Example 1. Bounds on the energy as C–S changes: the thiocyanate ion, in def2-SVP

The thiocyanate ion (CNS⁻, SMILES N#C[S-]). Its nuclei are fixed at these points, in Å:
N 0 0 1.777
C 0 0 0.613
S 0 0 −1.007
We keep 16 electrons in 39 localized RHF/def2-SVP orbitals, and freeze 14 core electrons. They are 8 filled, 4 empty valence and 27 outer. We vary C–S, and find the orbitals anew at each point.

At each point H is the Hamiltonian in those orbitals, defined by its integrals rounded to doubles, and E₀ is its lowest singlet energy, in this finite basis and not the continuum. Energies are in millihartree, measured from −489.68141 hartree. Hartree–Fock means the solution that our iterations reach, which need not be the lowest. Bounds are proved, rounding errors included, and other numbers are only computed. The bounds are rounded outwards, and the windows between them come from the printed numbers. A solve can stop short of its optimum, usually by under 0.1 millihartree, so two solves of the same program can differ slightly.

A lower bound L comes from a semidefinite program that writes H − L as a sum of squares, plus terms that vanish at this electron number and spin. The P, Q and G conditions supply the squares O†O in which O is a sum of terms a_p a_q (P), of terms a†_p a†_q (Q), or of terms a†_p a_q and a constant (G). The T2′ condition supplies (C + u)†(C + u) + (C + v)(C + v)†, whose three-body parts cancel. Here C is a sum of cubic terms a†_p a_q a_r, and u and v are sums of single annihilators. The T1 condition supplies C†C + CC† with C a sum of terms a_p a_q a_r. For a singlet, T1 and T2′ each split by the spin of C, into a doublet and a quartet part. The quartet part of T2′ has no u or v, so it is plain T2. The dual program minimizes the energy over one- and two-electron density matrices that give the vanishing terms a zero mean and no allowed square a negative one. No real state need have these relaxed density matrices. A square's mean is a quadratic form in its coefficients, so each condition says that this form's matrix has no negative eigenvalue. To write it, we normal-order the terms with respect to Hartree–Fock, and count distinct products of spin-orbital operators as orthonormal.

In the tables of lower bounds, each row adds its own conditions to P, Q and G. T2′ there means its doublet part. Some rows restrict the index triples pqr of C, but not u and v. Occupied means filled in Hartree–Fock, and outer orbitals are the empty ones beyond the valence shells. Before the bound comes the lowest eigenvalue of the added matrix at the relaxed density matrices of P, Q and G (in the last row, of T1 and the T2 quartet at those of T2′), in thousandths. A negative eigenvalue is a violation, and any above −0.05 is shown as 0. The charge is the net charge of S, from intrinsic atomic orbitals (built on a minimal ANO-RCC basis), with each outer orbital counted on its own atom.

Upper bounds come from selected-CI trial states of up to about a million determinants. For each state we try two or more choices of orbitals and starting point, suggested by a rough solve with the whole T2′ doublet, and keep the most promising. The number in brackets after each upper bound is the state's second-order perturbation correction, which estimates how far the bound is from the truth, unless the search has missed a lower state. Where a second-order correction has too many terms to sum, we estimate it from a random sample of them. After the rough solve, each solve starts near the trial state's density matrices or from an earlier solution, so a relaxed value that hardly affects the lower bound can stay too close to the trial state's.

To gauge the correlation, we look at some of the strongest pair excitations, which move both electrons of a filled orbital i to an empty one a. Each couples to Hartree–Fock by K = (ia|ia) and lies Δ above it, so mixing in that one alone changes the energy by Δ/2 − √(Δ²/4 + K²). We also test some standard approximations, for the same H, against the bounds, and round them towards the bounds. The Hartree–Fock and coupled-cluster equations have several solutions, and we give the ones that our iterations reach. Our Hartree–Fock solution need not be the lowest, and the approximations' errors depend on it. A leading U means that the method starts from unrestricted Hartree–Fock. Such a method mixes spins, so it may describe a lower state of another spin. We seek an unrestricted Hartree–Fock solution from ten random starts, go on with the most promising, and give it wherever it converges to more than 0.1 below the restricted one. We discard a search that doesn't converge, even if it has already gone far lower.

At 1.62 Å.
Hartree–Fock gives 0.0.
Pair excitations: πx(N–C) → πx*(N–C) has K = 140 and Δ = 911, which give −21.0; σ(C–S) → σ*(C–S) has K = 123 and Δ = 1919, which give −7.9.
Approximations: MP2 −404.0, CCSD −415.7, CCSD(T) −432.8.
The trial state has the natural occupations …, 1.93, 1.93, 0.07, 0.07, … and the charge −0.50, and gives E₀ ≤ −421.0 (−11.9).
conditions | T2′ triples | lowest eigenvalue | E₀ ≥ | window | relaxed charge
P, Q and G alone | 0 | – | −570.0 | 149.0 | −0.42
T1 | – | −13.5 | −555.0 | 134.0 | −0.43
T2 quartet | – | −12.2 | −532.5 | 111.5 | −0.43
T2′ with q or r occupied | 21840 | −33.6 | −458.7 | 37.7 | −0.46
T2′ with no outer index | 1728 | −23.9 | −561.7 | 140.7 | −0.43
T2′ in full | 59319 | −43.4 | −439.3 | 18.3 | −0.48
T2′, T1 and the T2 quartet | – | 0 | −439.3 | 18.3 | −0.48
Too high: MP2 by at least 17.0 and CCSD by at least 5.3. Between the bounds or within 0.1 of them: CCSD(T).

At 1.90 Å, where the nuclei that differ from the full geometry above are at S 0 0 −1.287.
Hartree–Fock gives 17.0.
Pair excitations: πx(N–C) → πx*(N–C) has K = 145 and Δ = 874, which give −23.4; σ(C–S) → σ*(C–S) has K = 125 and Δ = 1290, which give −12.0.
Approximations: MP2 −383.0, CCSD −399.1, CCSD(T) −416.4.
The trial state has the natural occupations …, 1.93, 1.93, 0.07, 0.07, … and the charge −0.60, and gives E₀ ≤ −406.3 (−10.2).
conditions | T2′ triples | lowest eigenvalue | E₀ ≥ | window | relaxed charge
P, Q and G alone | 0 | – | −550.9 | 144.6 | −0.52
T1 | – | −15.3 | −536.3 | 130.0 | −0.52
T2 quartet | – | −14.9 | −513.9 | 107.6 | −0.53
T2′ with q or r occupied | 21840 | −34.7 | −443.5 | 37.2 | −0.56
T2′ with no outer index | 1728 | −26.8 | −541.7 | 135.4 | −0.53
T2′ in full | 59319 | −53.1 | −423.4 | 17.1 | −0.58
T2′, T1 and the T2 quartet | – | −0.1 | −423.4 | 17.1 | −0.58
Too high: MP2 by at least 23.3 and CCSD by at least 7.2. Between the bounds or within 0.1 of them: CCSD(T).

At 2.30 Å, where the nuclei that differ from the full geometry above are at S 0 0 −1.687.
Hartree–Fock gives 73.5, and unrestricted 73.2 with ⟨S²⟩ = 0.13.
Pair excitations: πx(N–C) → πx*(N–C) has K = 147 and Δ = 857, which give −24.5; σ(C–S) → σ*(C–S) has K = 108 and Δ = 898, which give −12.8.
Approximations: MP2 −320.7, CCSD −343.4, CCSD(T) −361.1, UMP2 −317.9, UCCSD −343.3, UCCSD(T) −361.1.
The trial state has the natural occupations …, 1.92, 1.92, 0.09, 0.07, … and the charge −0.56, and gives E₀ ≤ −353.2 (−8.4).
conditions | T2′ triples | lowest eigenvalue | E₀ ≥ | window | relaxed charge
P, Q and G alone | 0 | – | −495.1 | 141.9 | −0.52
T1 | – | −19.2 | −481.2 | 128.0 | −0.52
T2 quartet | – | −21.8 | −458.7 | 105.5 | −0.53
T2′ with q or r occupied | 21840 | −35.5 | −390.6 | 37.4 | −0.54
T2′ with no outer index | 1728 | −38.4 | −484.9 | 131.7 | −0.52
T2′ in full | 59319 | −67.7 | −369.0 | 15.8 | −0.56
T2′, T1 and the T2 quartet | – | −0.2 | −369.0 | 15.8 | −0.56
Too high: MP2 by at least 32.5, CCSD by at least 9.8, UMP2 by at least 35.3 and UCCSD by at least 9.9. Between the bounds or within 0.1 of them: CCSD(T) and UCCSD(T).

At 2.80 Å, where the nuclei that differ from the full geometry above are at S 0 0 −2.187.
Hartree–Fock gives 122.8, and unrestricted 98.9 with ⟨S²⟩ = 0.88.
Pair excitations: πx(N–C) → πx*(N–C) has K = 146 and Δ = 858, which give −24.2; s(S) → σ*(C–S) has K = 91 and Δ = 1071, which give −7.7.
Approximations: MP2 −263.3, CCSD −292.2, CCSD(T) −310.4, UMP2 −266.2, UCCSD −295.6, UCCSD(T) −312.2.
The trial state has the natural occupations …, 1.92, 1.91, 0.13, 0.07, … and the charge −0.43, and gives E₀ ≤ −303.8 (−8.1).
conditions | T2′ triples | lowest eigenvalue | E₀ ≥ | window | relaxed charge
P, Q and G alone | 0 | – | −454.1 | 150.3 | −0.46
T1 | – | −26.9 | −439.2 | 135.4 | −0.45
T2 quartet | – | −29.1 | −418.4 | 114.6 | −0.47
T2′ with q or r occupied | 21840 | −43.9 | −347.4 | 43.6 | −0.45
T2′ with no outer index | 1728 | −53.0 | −442.4 | 138.6 | −0.45
T2′ in full | 59319 | −82.5 | −321.8 | 18.0 | −0.45
T2′, T1 and the T2 quartet | – | −1.9 | −321.2 | 17.4 | −0.45
Too high: MP2 by at least 40.5, CCSD by at least 11.6, UMP2 by at least 37.6 and UCCSD by at least 8.2. Between the bounds or within 0.1 of them: CCSD(T) and UCCSD(T).

At 3.40 Å, where the nuclei that differ from the full geometry above are at S 0 0 −2.787.
Hartree–Fock gives 153.4, and unrestricted 107.1 with ⟨S²⟩ = 1.00.
Pair excitations: πx(N–C) → πx*(N–C) has K = 144 and Δ = 866, which give −23.3; py(S) → pz(S) has K = 26 and Δ = 51, which give −10.9.
Approximations: MP2 −223.3, CCSD −257.3, CCSD(T) −274.6, UMP2 −248.0, UCCSD −279.2, UCCSD(T) −296.0.
The trial state has the natural occupations …, 1.88, 1.88, 0.22, 0.07, … and the charge −0.23, and gives E₀ ≤ −269.3 (−7.3).
conditions | T2′ triples | lowest eigenvalue | E₀ ≥ | window | relaxed charge
P, Q and G alone | 0 | – | −435.5 | 166.2 | −0.42
T1 | – | −32.1 | −418.6 | 149.3 | −0.41
T2 quartet | – | −21.8 | −401.7 | 132.4 | −0.43
T2′ with q or r occupied | 21840 | −46.6 | −333.5 | 64.2 | −0.42
T2′ with no outer index | 1728 | −45.8 | −424.6 | 155.3 | −0.41
T2′ in full | 59319 | −62.7 | −302.9 | 33.6 | −0.40
T2′, T1 and the T2 quartet | – | −7.8 | −299.5 | 30.2 | −0.39
Too high: MP2 by at least 46.0, CCSD by at least 12.0 and UMP2 by at least 21.3. Between the bounds or within 0.1 of them: CCSD(T), UCCSD and UCCSD(T).

At 4.20 Å, where the nuclei that differ from the full geometry above are at S 0 0 −3.587.
Hartree–Fock gives 169.5, and unrestricted 111.5 with ⟨S²⟩ = 1.02.
Pair excitations: πy(N–C) → πy*(N–C) has K = 143 and Δ = 873, which give −22.8; px(S) → pz(S) has K = 27 and Δ = 17, which give −19.8.
Approximations: MP2 −200.2, CCSD −237.6, CCSD(T) −253.7, UMP2 −239.9, UCCSD −271.7, UCCSD(T) −288.6.
The trial state has the natural occupations …, 1.76, 1.76, 0.43, 0.07, … and the charge −0.03, and gives E₀ ≤ −251.0 (−5.6).
conditions | T2′ triples | lowest eigenvalue | E₀ ≥ | window | relaxed charge
P, Q and G alone | 0 | – | −432.3 | 181.3 | −0.41
T1 | – | −33.5 | −414.4 | 163.4 | −0.40
T2 quartet | – | −25.2 | −399.4 | 148.4 | −0.42
T2′ with q or r occupied | 21840 | −44.0 | −334.0 | 83.0 | −0.41
T2′ with no outer index | 1728 | −46.6 | −421.4 | 170.4 | −0.40
T2′ in full | 59319 | −66.6 | −302.0 | 51.0 | −0.41
T2′, T1 and the T2 quartet | – | −18.2 | −296.8 | 45.8 | −0.39
Too high: MP2 by at least 50.8, CCSD by at least 13.4 and UMP2 by at least 11.1. Between the bounds or within 0.1 of them: CCSD(T), UCCSD and UCCSD(T).

The best bounds put the energy relative to 1.62 Å in these intervals.
point | at least | at most
1.90 Å | −2.4 | 33.0
2.30 Å | 52.0 | 86.1
2.80 Å | 99.8 | 135.5
3.40 Å | 121.5 | 170.0
4.20 Å | 124.2 | 188.3
They prove that the lowest of these points is 1.62 Å or 1.90 Å, but don't decide which.

Example 2. Bounds on the energy as C–S changes: methanethiol, in 6-31G*

The definitions and methods carry over from above, with every symbol now referring to this example.

Methanethiol (CH₄S, SMILES CS). Its nuclei are fixed at these points, in Å:
C 0.016 −1.158 0
S −0.086 0.661 0
H3 0.53 −1.495 −0.895
H4 −1.006 −1.521 0
H5 0.53 −1.495 0.895
H6 1.227 0.879 0
We keep 14 electrons in 34 localized RHF/6-31G* orbitals, and freeze 12 core electrons. They are 7 filled, 5 empty valence and 22 outer. We vary C–S, and find the orbitals anew at each point.

Energies are in millihartree, measured from −437.69813 hartree.

The charge is the net charge of S and H6, from intrinsic atomic orbitals (built on a minimal ANO-RCC basis), with each outer orbital counted on its own atom.

Our Hartree–Fock solution need not be the lowest, and the approximations' errors depend on it.

At 1.82 Å.
Hartree–Fock gives 0.0.
Pair excitations: σ(C–H4) → σ*(C–H4) has K = 155 and Δ = 1711, which give −13.9; σ(C–H5) → σ*(C–H5) has K = 155 and Δ = 1715, which give −13.9.
Approximations: MP2 −250.1, CCSD −283.6, CCSD(T) −290.6.
The trial state has the natural occupations …, 1.96, 1.95, 0.04, 0.03, … and the charge 0.01, and gives E₀ ≤ −285.6 (−5.2).
conditions | T2′ triples | lowest eigenvalue | E₀ ≥ | window | relaxed charge
P, Q and G alone | 0 | – | −379.6 | 94.0 | 0.03
T2 quartet | – | −9.0 | −350.7 | 65.1 | 0.02
T2′ with q and r occupied | 1666 | −15.5 | −346.2 | 60.6 | 0.04
T2′ in full | 39304 | −35.8 | −293.9 | 8.3 | 0.01
T2′, T1 and the T2 quartet | – | 0 | −293.9 | 8.3 | 0.01
Too high: MP2 by at least 35.5 and CCSD by at least 2.0. Between the bounds or within 0.1 of them: CCSD(T).

At 2.15 Å, where the nuclei that differ from the full geometry above are at S −0.105 0.989 0; H6 1.209 1.206 0.
Hartree–Fock gives 27.6.
Pair excitations: σ(C–S) → σ*(C–S) has K = 132 and Δ = 828, which give −20.5; σ(C–H4) → σ*(C–H4) has K = 155 and Δ = 1720, which give −13.9.
Approximations: MP2 −223.5, CCSD −259.3, CCSD(T) −267.6.
The trial state has the natural occupations …, 1.96, 1.91, 0.08, 0.03, … and the charge −0.07, and gives E₀ ≤ −263.6 (−4.8).
conditions | T2′ triples | lowest eigenvalue | E₀ ≥ | window | relaxed charge
P, Q and G alone | 0 | – | −352.9 | 89.3 | −0.05
T2 quartet | – | −9.2 | −325.5 | 61.9 | −0.06
T2′ with q and r occupied | 1666 | −13.9 | −324.4 | 60.8 | −0.04
T2′ in full | 39304 | −36.0 | −271.3 | 7.7 | −0.07
T2′, T1 and the T2 quartet | – | 0 | −271.3 | 7.7 | −0.07
Too high: MP2 by at least 40.1 and CCSD by at least 4.3. Between the bounds or within 0.1 of them: CCSD(T).

At 2.55 Å, where the nuclei that differ from the full geometry above are at S −0.127 1.388 0; H6 1.186 1.606 0.
Hartree–Fock gives 84.8, and unrestricted 68.1 with ⟨S²⟩ = 0.61.
Pair excitations: σ(C–S) → σ*(C–S) has K = 133 and Δ = 530, which give −31.5; σ(C–H4) → σ*(C–H4) has K = 155 and Δ = 1721, which give −13.8.
Approximations: MP2 −170.7, CCSD −210.9, CCSD(T) −222.3, UMP2 −154.3, UCCSD −208.8, UCCSD(T) −219.3.
The trial state has the natural occupations …, 1.96, 1.82, 0.17, 0.04, … and the charge −0.11, and gives E₀ ≤ −219.2 (−4.6).
conditions | T2′ triples | lowest eigenvalue | E₀ ≥ | window | relaxed charge
P, Q and G alone | 0 | – | −307.3 | 88.1 | −0.08
T2 quartet | – | −9.9 | −280.9 | 61.7 | −0.09
T2′ with q and r occupied | 1666 | −10.5 | −284.0 | 64.8 | −0.07
T2′ in full | 39304 | −37.0 | −226.7 | 7.5 | −0.10
T2′, T1 and the T2 quartet | – | 0 | −226.7 | 7.5 | −0.10
Too high: MP2 by at least 48.5, CCSD by at least 8.3, UMP2 by at least 64.9 and UCCSD by at least 10.4. Between the bounds or within 0.1 of them: CCSD(T) and UCCSD(T).

At 3.10 Å, where the nuclei that differ from the full geometry above are at S −0.158 1.937 0; H6 1.155 2.155 0.
Hartree–Fock gives 153.1, and unrestricted 81.0 with ⟨S²⟩ = 0.93.
Pair excitations: σ(C–S) → σ*(C–S) has K = 136 and Δ = 358, which give −45.8; σ(C–H5) → σ*(C–H5) has K = 156 and Δ = 1717, which give −14.1.
Approximations: MP2 −113.9, CCSD −163.1, CCSD(T) −184.4, UMP2 −127.5, UCCSD −170.3, UCCSD(T) −176.1.
The trial state has the natural occupations …, 1.96, 1.57, 0.42, 0.04, … and the charge −0.06, and gives E₀ ≤ −179.8 (−4.2).
conditions | T2′ triples | lowest eigenvalue | E₀ ≥ | window | relaxed charge
P, Q and G alone | 0 | – | −269.1 | 89.3 | −0.06
T2 quartet | – | −10.9 | −243.6 | 63.8 | −0.06
T2′ with q and r occupied | 1666 | −10.2 | −252.0 | 72.2 | −0.04
T2′ in full | 39304 | −37.8 | −187.7 | 7.9 | −0.06
T2′, T1 and the T2 quartet | – | −0.8 | −187.7 | 7.9 | −0.06
Too high: MP2 by at least 65.9, CCSD by at least 16.7, UMP2 by at least 52.3, UCCSD by at least 9.5 and UCCSD(T) by at least 3.7. Between the bounds or within 0.1 of them: CCSD(T).

At 3.75 Å, where the nuclei that differ from the full geometry above are at S −0.195 2.586 0; H6 1.119 2.803 0.
Hartree–Fock gives 208.8, and unrestricted 84.0 with ⟨S²⟩ = 1.00.
Pair excitations: σ(C–S) → σ*(C–S) has K = 144 and Δ = 283, which give −60.4; σ(C–H3) → σ*(C–H3) has K = 156 and Δ = 1716, which give −14.1.
Approximations: MP2 −80.5, CCSD −138.5, CCSD(T) −182.5, UMP2 −121.5, UCCSD −162.3, UCCSD(T) −166.5.
The trial state has the natural occupations …, 1.96, 1.26, 0.73, 0.04, … and the charge −0.01, and gives E₀ ≤ −164.0 (−5.4).
conditions | T2′ triples | lowest eigenvalue | E₀ ≥ | window | relaxed charge
P, Q and G alone | 0 | – | −254.7 | 90.7 | −0.01
T2 quartet | – | −11.0 | −230.5 | 66.5 | −0.02
T2′ with q and r occupied | 1666 | −10.0 | −241.0 | 77.0 | −0.01
T2′ in full | 39304 | −38.0 | −173.2 | 9.2 | −0.02
T2′, T1 and the T2 quartet | – | −2.6 | −173.0 | 9.0 | −0.01
Too low: CCSD(T) by at least 9.5. Too high: MP2 by at least 83.5, CCSD by at least 25.5, UMP2 by at least 42.5 and UCCSD by at least 1.7. Between the bounds or within 0.1 of them: UCCSD(T).

At 4.60 Å, where the nuclei that differ from the full geometry above are at S −0.242 3.434 0; H6 1.071 3.652 0.
Hartree–Fock gives 251.8, and unrestricted 84.8 with ⟨S²⟩ = 1.01.
Pair excitations: σ(C–S) → σ*(C–S) has K = 157 and Δ = 248, which give −76.1; σ(C–H5) → σ*(C–H5) has K = 155 and Δ = 1715, which give −13.9.
Approximations: MP2 −79.1, CCSD −130.0, CCSD(T) −205.0, UMP2 −120.0, UCCSD −160.7, UCCSD(T) −164.7.
The trial state has the natural occupations …, 1.96, 1.06, 0.92, 0.04, … and the charge 0.00, and gives E₀ ≤ −162.2 (−3.2).
conditions | T2′ triples | lowest eigenvalue | E₀ ≥ | window | relaxed charge
P, Q and G alone | 0 | – | −250.8 | 88.6 | 0.00
T2 quartet | – | −10.3 | −227.3 | 65.1 | −0.01
T2′ with q and r occupied | 1666 | −9.9 | −238.0 | 75.8 | 0.00
T2′ in full | 39304 | −38.0 | −170.7 | 8.5 | 0.00
T2′, T1 and the T2 quartet | – | −2.4 | −170.3 | 8.1 | 0.00
Too low: CCSD(T) by at least 34.7. Too high: MP2 by at least 83.1, CCSD by at least 32.2, UMP2 by at least 42.2 and UCCSD by at least 1.5. Between the bounds or within 0.1 of them: UCCSD(T).

The best bounds put the energy relative to 1.82 Å in these intervals.
point | at least | at most
2.15 Å | 14.3 | 30.3
2.55 Å | 58.9 | 74.7
3.10 Å | 97.9 | 114.1
3.75 Å | 112.6 | 129.9
4.60 Å | 115.3 | 131.7
They prove that 1.82 Å is the lowest of these points.

Example 3. Bounds on the energy as N–O3 changes: the nitrite ion, in def2-SVP

The definitions and methods carry over from above, with every symbol now referring to this example.

The nitrite ion (NO₂⁻, SMILES O=N[O-], with its heavy atoms numbered from the left). Its nuclei are fixed at these points, in Å:
O1 0.28 −1.068 0
N −0.459 −0.034 0
O3 0.121 1.098 0
We keep 18 electrons in 39 localized RHF/def2-SVP orbitals, and freeze 6 core electrons. They are 9 filled, 3 empty valence and 27 outer. We vary N–O3, and find the orbitals anew at each point.

Energies are in millihartree, measured from −203.89333 hartree.

In the tables of lower bounds, each row adds its own conditions to P, Q and G. Before the bound comes the lowest eigenvalue of the added matrix at the relaxed density matrices of P, Q and G, in thousandths. The charge is the net charge of O3, from intrinsic atomic orbitals (built on a minimal ANO-RCC basis), with each outer orbital counted on its own atom.

Our Hartree–Fock solution need not be the lowest, and the approximations' errors depend on it.

At 1.27 Å.
Hartree–Fock gives 0.0.
Pair excitations: σ(N–O3) → σ*(N–O3) has K = 202 and Δ = 2526, which give −16.1; σ(O1–N) → σ*(O1–N) has K = 202 and Δ = 2532, which give −16.0.
Approximations: MP2 −541.8, CCSD −541.6, CCSD(T) −562.0.
The trial state has the natural occupations …, 1.95, 1.92, 0.11, 0.04, … and the charge −0.57, and gives E₀ ≤ −542.9 (−17.8).
conditions | T2′ triples | lowest eigenvalue | E₀ ≥ | window | relaxed charge
P, Q and G alone | 0 | – | −739.1 | 196.2 | −0.52
T1 | – | −12.5 | −719.3 | 176.4 | −0.52
T2 quartet | – | −10.1 | −689.0 | 146.1 | −0.53
T2′ with p empty and q and r occupied, or the reverse | 10530 | −19.1 | −682.9 | 140.0 | −0.52
T2′ in full | 59319 | −38.5 | −570.6 | 27.7 | −0.55
Too high: MP2 by at least 1.1 and CCSD by at least 1.3. Between the bounds or within 0.1 of them: CCSD(T).

At 1.50 Å, where the nuclei that differ from the full geometry above are at O3 0.225 1.301 0.
Hartree–Fock gives 58.8. Our unrestricted search doesn't converge to a solution more than 0.1 lower here, so we discard it, however low it has gone.
Pair excitations: σ(N–O3) → σ*(N–O3) has K = 206 and Δ = 1542, which give −27.0; πz(O1–N) → πz*(O1–N) has K = 148 and Δ = 833, which give −25.5.
Approximations: MP2 −500.7, CCSD −503.4, CCSD(T) −529.8.
The trial state has the natural occupations …, 1.92, 1.90, 0.14, 0.08, … and the charge −0.63, and gives E₀ ≤ −510.3 (−22.1).
conditions | T2′ triples | lowest eigenvalue | E₀ ≥ | window | relaxed charge
P, Q and G alone | 0 | – | −715.7 | 205.4 | −0.56
T1 | – | −15.2 | −697.1 | 186.8 | −0.56
T2 quartet | – | −13.5 | −665.9 | 155.6 | −0.57
T2′ with p empty and q and r occupied, or the reverse | 10530 | −21.1 | −669.2 | 158.9 | −0.55
T2′ in full | 59319 | −44.7 | −542.5 | 32.2 | −0.60
Too high: MP2 by at least 9.6 and CCSD by at least 6.9. Between the bounds or within 0.1 of them: CCSD(T).

At 1.80 Å, where the nuclei that differ from the full geometry above are at O3 0.362 1.568 0.
Hartree–Fock gives 131.9. Our unrestricted search doesn't converge to a solution more than 0.1 lower here, so we discard it, however low it has gone.
Pair excitations: πz(O1–N) → πz*(O1–N) has K = 165 and Δ = 776, which give −33.6; σ(N–O3) → σ*(N–O3) has K = 187 and Δ = 1037, which give −32.7.
Approximations: MP2 −413.4, CCSD −441.5, CCSD(T) −475.8.
The trial state has the natural occupations …, 1.86, 1.84, 0.19, 0.17, … and the charge −0.65, and gives E₀ ≤ −454.9 (−25.6).
conditions | T2′ triples | lowest eigenvalue | E₀ ≥ | window | relaxed charge
P, Q and G alone | 0 | – | −679.5 | 224.6 | −0.55
T1 | – | −22.1 | −662.0 | 207.1 | −0.55
T2 quartet | – | −18.3 | −629.6 | 174.7 | −0.56
T2′ with p empty and q and r occupied, or the reverse | 10530 | −22.0 | −646.6 | 191.7 | −0.53
T2′ in full | 59319 | −60.0 | −498.5 | 43.6 | −0.59
Too high: MP2 by at least 41.5 and CCSD by at least 13.4. Between the bounds or within 0.1 of them: CCSD(T).

At 2.20 Å, where the nuclei that differ from the full geometry above are at O3 0.545 1.924 0.
Hartree–Fock gives 189.3. Our unrestricted search doesn't converge to a solution more than 0.1 lower here, so we discard it, however low it has gone.
Pair excitations: πz(O1–N) → πz*(O1–N) has K = 166 and Δ = 784, which give −33.7; σ(N–O3) → σ*(N–O3) has K = 147 and Δ = 913, which give −23.1.
Approximations: MP2 −338.6, CCSD −381.9, CCSD(T) −435.0.
The trial state has the natural occupations …, 1.86, 1.02, 0.99, 0.18, … and the charge −0.51, and gives E₀ ≤ −399.8 (−32.8).
conditions | T2′ triples | lowest eigenvalue | E₀ ≥ | window | relaxed charge
P, Q and G alone | 0 | – | −657.5 | 257.7 | −0.53
T1 | – | −26.8 | −640.1 | 240.3 | −0.52
T2 quartet | – | −19.5 | −608.9 | 209.1 | −0.52
T2′ with p empty and q and r occupied, or the reverse | 10530 | −17.4 | −635.6 | 235.8 | −0.51
T2′ in full | 59319 | −71.2 | −473.1 | 73.3 | −0.54
Too high: MP2 by at least 61.2 and CCSD by at least 17.9. Between the bounds or within 0.1 of them: CCSD(T).

At 2.65 Å, where the nuclei that differ from the full geometry above are at O3 0.75 2.325 0.
Hartree–Fock gives 225.8. Our unrestricted search doesn't converge to a solution more than 0.1 lower here, so we discard it, however low it has gone.
Pair excitations: πz(O1–N) → πz*(O1–N) has K = 163 and Δ = 803, which give −31.8; σ(O1–N) → σ*(O1–N) has K = 201 and Δ = 2518, which give −15.9.
Approximations: MP2 −286.7, CCSD −341.5, CCSD(T) −438.8.
The trial state has the natural occupations …, 1.86, 1.02, 0.99, 0.18, … and the charge −0.60, and gives E₀ ≤ −388.2 (−32.5).
conditions | T2′ triples | lowest eigenvalue | E₀ ≥ | window | relaxed charge
P, Q and G alone | 0 | – | −647.8 | 259.6 | −0.51
T1 | – | −29.5 | −630.0 | 241.8 | −0.51
T2 quartet | – | −19.4 | −600.3 | 212.1 | −0.51
T2′ with p empty and q and r occupied, or the reverse | 10530 | −14.5 | −631.6 | 243.4 | −0.51
T2′ in full | 59319 | −73.3 | −467.5 | 79.3 | −0.52
Too high: MP2 by at least 101.5 and CCSD by at least 46.7. Between the bounds or within 0.1 of them: CCSD(T).

At 3.25 Å, where the nuclei that differ from the full geometry above are at O3 1.024 2.859 0.
Hartree–Fock gives 252.5. Our unrestricted search doesn't converge to a solution more than 0.1 lower here, so we discard it, however low it has gone.
Pair excitations: πz(O1–N) → πz*(O1–N) has K = 159 and Δ = 823, which give −29.6; p(O3) → p′(O3) has K = 36 and Δ = 40, which give −21.2.
Approximations: MP2 −241.1, CCSD −312.9, CCSD(T) −682.6.
The trial state has the natural occupations …, 1.91, 1.02, 0.99, 0.14, … and the charge −0.79, and gives E₀ ≤ −371.6 (−23.3).
conditions | T2′ triples | lowest eigenvalue | E₀ ≥ | window | relaxed charge
P, Q and G alone | 0 | – | −645.6 | 274.0 | −0.50
T1 | – | −30.2 | −627.8 | 256.2 | −0.50
T2 quartet | – | −15.6 | −599.1 | 227.5 | −0.50
T2′ with p empty and q and r occupied, or the reverse | 10530 | −13.3 | −632.5 | 260.9 | −0.50
T2′ in full | 59319 | −67.7 | −469.8 | 98.2 | −0.51
Too low: CCSD(T) by at least 212.8. Too high: MP2 by at least 130.5 and CCSD by at least 58.7.

The best bounds put the energy relative to 1.27 Å in these intervals.
point | at least | at most
1.50 Å | 0.4 | 60.3
1.80 Å | 44.4 | 115.7
2.20 Å | 69.8 | 170.8
2.65 Å | 75.4 | 182.4
3.25 Å | 73.1 | 199.0
They prove that 1.27 Å is the lowest of these points.